Order of two Bloch levels at k = (0, 0, 1) in a body-centred tetragonal lattice with space group I4̄c2

A particle in the infinite continuum has H = −∇² + V, with

V = −1.5 C₁ − 2.5 C₂
C₁ = sin 2x sin y cos z − sin x sin 2y cos z
C₂ = sin 2x sin y sin z + sin x sin 2y sin z

The coordinates are the phases bᵢ·r of the conventional cell's reciprocal basis, so ∇² = ∂x² + ∂y² + 0.75∂z², with energies in units of ħ²b₁²/2m. Reciprocal vectors G = (h, j, l) have integer entries with h + j + l even, and |G|² = h² + j² + 0.75l².

At Bloch vector k = (0, 0, 1), sector A is odd under (x, y, z) → (−x, y, z + π) and (−y, −x, −z + π). Sector B is even under (−y, −x, −z + π), and odd under (−x, y, z + π). Bound their lowest levels, E_A and E_B, and Δ = E_B − E_A.

Bounds are rounded outwards (lower ones down, upper ones up). Percentages and bounds on Δ come from the printed numbers.

Term by term V ≥ −(1.5×2 + 2.5×2) = −8, and subdividing the cell proves V ≥ v = −3.85.

Sector A has symmetrized waves of kinetic energy 0.75, 2.75, 4.75, …, of which 13 are needed.

function | kinetic energy t | mean square
f₁ = cos z | 0.75 | 1/2
f₂ = cos x cos y cos z | 2.75 | 1/8
f₃ = cos 2x cos z + cos 2y cos z | 4.75 | 1/2
f₄ = cos 2x sin z − cos 2y sin z | 4.75 | 1/2
f₅ = sin 2x sin y − sin x sin 2y | 5 | 1/2
f₆ = sin 2x sin y cos 2z − sin x sin 2y cos 2z | 8 | 1/4
f₇ = sin 2x sin y sin 2z + sin x sin 2y sin 2z | 8 | 1/4
f₈ = cos 3x cos y cos z + cos x cos 3y cos z | 10.75 | 1/4
f₉ = cos 4x cos z + cos 4y cos z | 16.75 | 1/2
f₁₀ = cos 4x sin z − cos 4y sin z | 16.75 | 1/2
f₁₁ = cos 3x cos 3y cos z | 18.75 | 1/8
f₁₂ = cos 4x cos 2y cos z + cos 2x cos 4y cos z | 20.75 | 1/4
f₁₃ = cos 4x cos 2y sin z − cos 2x cos 4y sin z | 20.75 | 1/4

C₁f₁ = (1/2) f₅ + (1/2) f₆
C₂f₁ = (1/2) f₇
Vf₁ = −0.75 f₅ − 0.75 f₆ − 1.25 f₇
C₁f₅ = (1/2) f₁ − (1/2) f₂ − (1/4) f₃ + (1/2) f₈ − (1/4) f₉ − (1/2) f₁₁ + (1/4) f₁₂
C₂f₅ = (1/4) f₄ − (1/4) f₁₀ + (1/4) f₁₃
Vf₅ = −0.75 f₁ + 0.75 f₂ + 0.375 f₃ − 0.625 f₄ − 0.75 f₈ + 0.375 f₉ + 0.625 f₁₀ + 0.75 f₁₁ − 0.375 f₁₂ − 0.625 f₁₃

So f₁ has energy θ = 0.75, and squared couplings (after normalization) w₅ = 0.75² = 0.5625, w₆ = 0.75²/2 = 0.28125 and w₇ = 1.25²/2 = 0.78125. Orthogonal to f₁ and f₅, H ≥ t + v ≥ 2.75 − 3.85 = −1.1. So E = −1.13 is a lower bound if the Schur complement of H − E on f₁ and f₅ is nonnegative. Each other function lowers that by at most the product of its couplings over t + v − E, which leaves 1/2 × [[a, b], [b, c]], with
a = 1.88 − 1.0625/5.28 ≥ 1.678
c = 6.13 − 0.140625/0.03 − 0.53125/2.03 − 0.28125/8.03 − 0.53125/14.03 − 0.140625/16.03 − 0.265625/18.03 ≥ 1.084
b = −0.75
As a > 0 and ac ≥ b², E_A ≥ −1.13. From above, f₁ + u f₅ has energy (0.75 − 1.5 u + 5 u²)/(1 + u²), and u = 0.17 gives E_A ≤ 0.63.

Sector B starts at t = 0.75, 2.75, 4.75, …, of which 13 are needed.

function | t | mean square
g₁ = sin z | 0.75 | 1/2
g₂ = cos x cos y sin z | 2.75 | 1/8
g₃ = cos 2x cos z − cos 2y cos z | 4.75 | 1/2
g₄ = cos 2x sin z + cos 2y sin z | 4.75 | 1/2
g₅ = sin 2x sin y + sin x sin 2y | 5 | 1/2
g₆ = sin 2x sin y cos 2z + sin x sin 2y cos 2z | 8 | 1/4
g₇ = sin 2x sin y sin 2z − sin x sin 2y sin 2z | 8 | 1/4
g₈ = cos 3x cos y sin z + cos x cos 3y sin z | 10.75 | 1/4
g₉ = cos 4x cos z − cos 4y cos z | 16.75 | 1/2
g₁₀ = cos 4x sin z + cos 4y sin z | 16.75 | 1/2
g₁₁ = cos 3x cos 3y sin z | 18.75 | 1/8
g₁₂ = cos 4x cos 2y cos z − cos 2x cos 4y cos z | 20.75 | 1/4
g₁₃ = cos 4x cos 2y sin z + cos 2x cos 4y sin z | 20.75 | 1/4

C₁g₁ = (1/2) g₇
C₂g₁ = (1/2) g₅ − (1/2) g₆
Vg₁ = −1.25 g₅ + 1.25 g₆ − 0.75 g₇
C₁g₅ = (1/4) g₃ − (1/4) g₉ + (1/4) g₁₂
C₂g₅ = (1/2) g₁ + (1/2) g₂ − (1/4) g₄ − (1/2) g₈ − (1/4) g₁₀ + (1/2) g₁₁ + (1/4) g₁₃
Vg₅ = −1.25 g₁ − 1.25 g₂ − 0.375 g₃ + 0.625 g₄ + 1.25 g₈ + 0.375 g₉ + 0.625 g₁₀ − 1.25 g₁₁ − 0.375 g₁₂ − 0.625 g₁₃

Here θ = 0.75, and w₅ = 1.25² = 1.5625, w₆ = 1.25²/2 = 0.78125 and w₇ = 0.75²/2 = 0.28125. Keeping g₁ and g₅, with E = −1.19 below 2.75 − 3.85:
a = 1.94 − 1.0625/5.34 ≥ 1.741
c = 6.19 − 0.390625/0.09 − 0.53125/2.09 − 0.78125/8.09 − 0.53125/14.09 − 0.390625/16.09 − 0.265625/18.09 ≥ 1.422
b = −1.25
As a > 0 and ac ≥ b², E_B ≥ −1.19. From above, g₁ + u g₅ has energy (0.75 − 2.5 u + 5 u²)/(1 + u²), and u = 0.27 gives E_B ≤ 0.41.

So far −1.82 ≤ Δ ≤ 1.54, which leaves the order open. Now let P project on a sector's n functions of least kinetic energy, listed above or not. Ritz's upper bound ignores the rest. Schur's lower bound keeps the couplings to them, but lowers V to −3.85 among them. Aronszajn's lowers W = V + 3.85 ≥ 0 to WP(PWP)⁻¹PW, and also bounds the second level, which Temple's inequality needs.

sector | n | Ritz (upper) | Schur | Aronszajn | Temple | (upper − best lower)/splitting | time
A | 1 | 0.75 | −1.11 | −1.11 | no bound | 778% | 3 ms
A | 4 | 0.75 | −0.06 | 0.09 | −1.32 | 276% | 5 ms
A | 10 | 0.4759 | 0.4697 | 0.4700 | 0.4400 | 2.5% | 4 ms
A | 22 | 0.4727 | 0.4709 | 0.4709 | 0.4586 | 0.75% | 6 ms
A | 49 | 0.471240 | 0.471227 | 0.471227 | 0.471054 | 0.0054% | 10 ms
A | 109 | 0.47122909 | 0.47122895 | 0.47122895 | 0.47122616 | 5.9×10⁻⁵% | 26 ms
B | 1 | 0.75 | −1.11 | −1.11 | no bound | 778% | 4 ms
B | 4 | 0.75 | −0.57 | −0.26 | −1.48 | 423% | 4 ms
B | 10 | 0.251 | 0.224 | 0.227 | 0.138 | 10% | 6 ms
B | 22 | 0.2372 | 0.2311 | 0.2313 | 0.1955 | 2.5% | 5 ms
B | 49 | 0.232272 | 0.232193 | 0.232195 | 0.231289 | 0.032% | 10 ms
B | 109 | 0.23220229 | 0.23220208 | 0.23220209 | 0.23219793 | 8.4×10⁻⁵% | 27 ms

Hence −0.23902700 ≤ Δ ≤ −0.23902666, and B is lower. Among all the levels at this k (uncertified), E_A is band 5 and E_B is band 1.

First-order perturbation theory gives Δ = 0, missing the splitting. Second order gives 0.75 − 0.5625/4.25 − 1.0625/7.25 ≈ 0.471095 for A, which is provably too low, by about 0.056% of |Δ|. For B it gives 0.75 − 1.5625/4.25 − 1.0625/7.25 ≈ 0.235801, which is provably too high, by about 1.5% of |Δ|.

Against E_A ≈ 0.47123, at n = 10 the Ritz value, 0.47581, is 0.00458 too high and the Schur bound, 0.46977, is 0.00146 too low. The omitted part of the state has mean kinetic energy 17 and mean potential −0.3 (uncertified), where the bound assumes −3.85. Giving every omitted function the least of their kinetic energies, 10.75, makes the Schur bound 0.46358, which multiplies its error by 5.2. Using the floor −8 instead makes the Schur bound 0.46549, which multiplies its error by 3.9.